O(3) quantum rotors on the kagome lattice

Each site of the infinite kagome lattice (corner-sharing triangles) has a unit vector n with 3 components, whose squared angular momentum L² has levels l(l + 1). A site has 4 neighbours.
H = ½ Σ L_i² − ½ Σ_⟨ij⟩ n_i·n_j.
Bound the ground-state energy per site, e.

Bounds are rounded outwards (lower ones down, upper ones up). Gaps come from the printed bounds.

Write the coupling as −n·γn, where the matrix γ has 1/4 on bonds. Then −1 ≤ γ ≤ 1, and dropping L² gives e ≥ −1. Next give each bond the share |γ_ij| of its ends' kinetic energy. Its ground state is rotation invariant, and there it is |γ_ij| times the pendulum L² − 2 cos θ, with cos θ = n_i·n_j, which is tridiagonal on the zonal harmonics C_l, since cos θ C_l = ((l + 1)C_(l+1) + l C_(l−1))/(2l + 1). Its off-diagonal entries are negative, so putting any positive numbers in place of the C_l bounds it by the least ratio of a row's value to its C_l. Successive ratios C_l/C_(l−1) = 0.279, 0.124, 0.0751, 1, 1, … give at least −0.558. The shares add up to ½ per site, so e ≥ −0.279.

Completing a square gives L_i² ≥ div F_i − F_i² for any tangent field F_i. For a matrix B = b(γ), let F_i be the part of (Bn)_i tangent to the sphere, and s = n_i·(Bn)_i. Then L_i² ≥ 2(B_ii − s) + s² − (Bn)_i², and s² − 2s ≥ −1. What is left of H is a quadratic form in unit vectors, which its extreme eigenvalue bounds, so
e ≥ tr b − 1/2 − ½ max(b² + 2γ),
with the trace taken per site and the maximum over −1 ≤ γ ≤ 1. Closed walks give tr γ² = 4/4² = 1/4, tr γ³ = 4/4³ = 1/16, tr γ⁴ = 28/4⁴, tr γ⁵ = 60/4⁵ and tr γ⁶ = 264/4⁶, while tr γ = 0.
b = 1.381 − 0.724γ has tr b = 1.381 and b² + 2γ = 1.907161 + 0.000312γ + 0.524176γ² ≤ 2.4317, so e ≥ −0.335.
b = 1.457 − 0.764γ − 0.3γ² has tr b = 1.382 and b² + 2γ = 2.122849 − 0.226296γ − 0.290504γ² + 0.4584γ³ + 0.09γ⁴ ≤ 2.1545, so e ≥ −0.196.
b = 1.453 − 0.704γ − 0.271γ² − 0.142γ³ has tr b ≈ 1.37638 and b² + 2γ = 2.111209 − 0.045824γ − 0.29191γ² − 0.031084γ³ + 0.273377γ⁴ + 0.076964γ⁵ + 0.020164γ⁶ ≤ 2.1131, so e ≥ −0.181.
The spherical model's b = √(2 − 2γ) has tr b ≥ 1.3483 by Gauss quadrature, so e ≥ −0.152, which is the spin-wave energy less 1/2.

From above, independent rotors with |ψ|² = exp(κ cos θ) have ⟨cos θ⟩ = m(κ) = coth κ − 1/κ and energy ¼κm − m². At κ = 1.5, m = 0.4381 and e ≤ −0.027. Let h = 2γn. The Jastrow state |ψ|² = exp(½β Σ n·h) has, by parts, the energy (¼β − ½)⟨n·h⟩. Take β = 0.84. Given the neighbours, n·h has the mean |h|m(β|h|). As m(x)/x falls, |h| ≤ 2, and ⟨h²⟩ ≥ 1 by Griffiths' inequality, ⟨n·h⟩ ≥ ½m(1.68) ≥ 0.2383, and e ≤ −0.069. Let |ψ|² be the distribution of the directions of Gaussian vectors, each component with covariance R = (2 + 0.27 − 2γ)^(−1/2). Their correlation ρ ≥ 0.1685 across bonds gives ⟨n_i·n_j⟩ = (8/(3π))ρ ₂F₁(½, ½; 5/2; ρ²) ≥ 0.1434. The kinetic energy is ⅛ of the Fisher information under rotations, which forgetting the lengths can't raise. So it is at most ¾(R_ii (R⁻¹)_ii − 1) ≤ 0.07535, and e ≤ 0.07535 − 0.1434 ≤ −0.068.

The table collects the lower bounds, by the degree of b. Gaps to −0.069 are relative to the best trial state's |e|, 0.069.
method | e ≥ | gap | seconds
single bonds | −0.279 | 304% | –
degree 1 | −0.335 | 386% | 0.004
degree 2 | −0.196 | 184% | 0.003
degree 3 | −0.181 | 162% | 0.004
degree 5 | −0.160 | 132% | 0.009
degree 8 | −0.154 | 123% | 0.03
square root | −0.152 | 120% | 0.06
So −0.152 ≤ e ≤ −0.069. Second-order perturbation theory gives −(2 × 1/4)/6 ≈ −0.083, which isn't excluded. Spin waves give −1 + 1.348 ≈ 0.35, above a trial state.

With N components, the coupling scaled as N(N − 1), and the better lower bound's gap relative to the size of the upper bound:
N | factor | e ≥ (bonds) | e ≥ (square root) | e ≤ | state | gap
2 | 1/3 | −0.0957 | −0.0691 | −0.0235 | Jastrow | 194%
5 | 10/3 | −0.907 | −0.410 | −0.259 | Gaussian | 58%
9 | 12 | −3.204 | −1.309 | −1.024 | Gaussian | 28%
16 | 40 | −10.57 | −4.11 | −3.58 | Gaussian | 15%
32 | 496/3 | −43.34 | −16.38 | −15.31 | Gaussian | 7.0%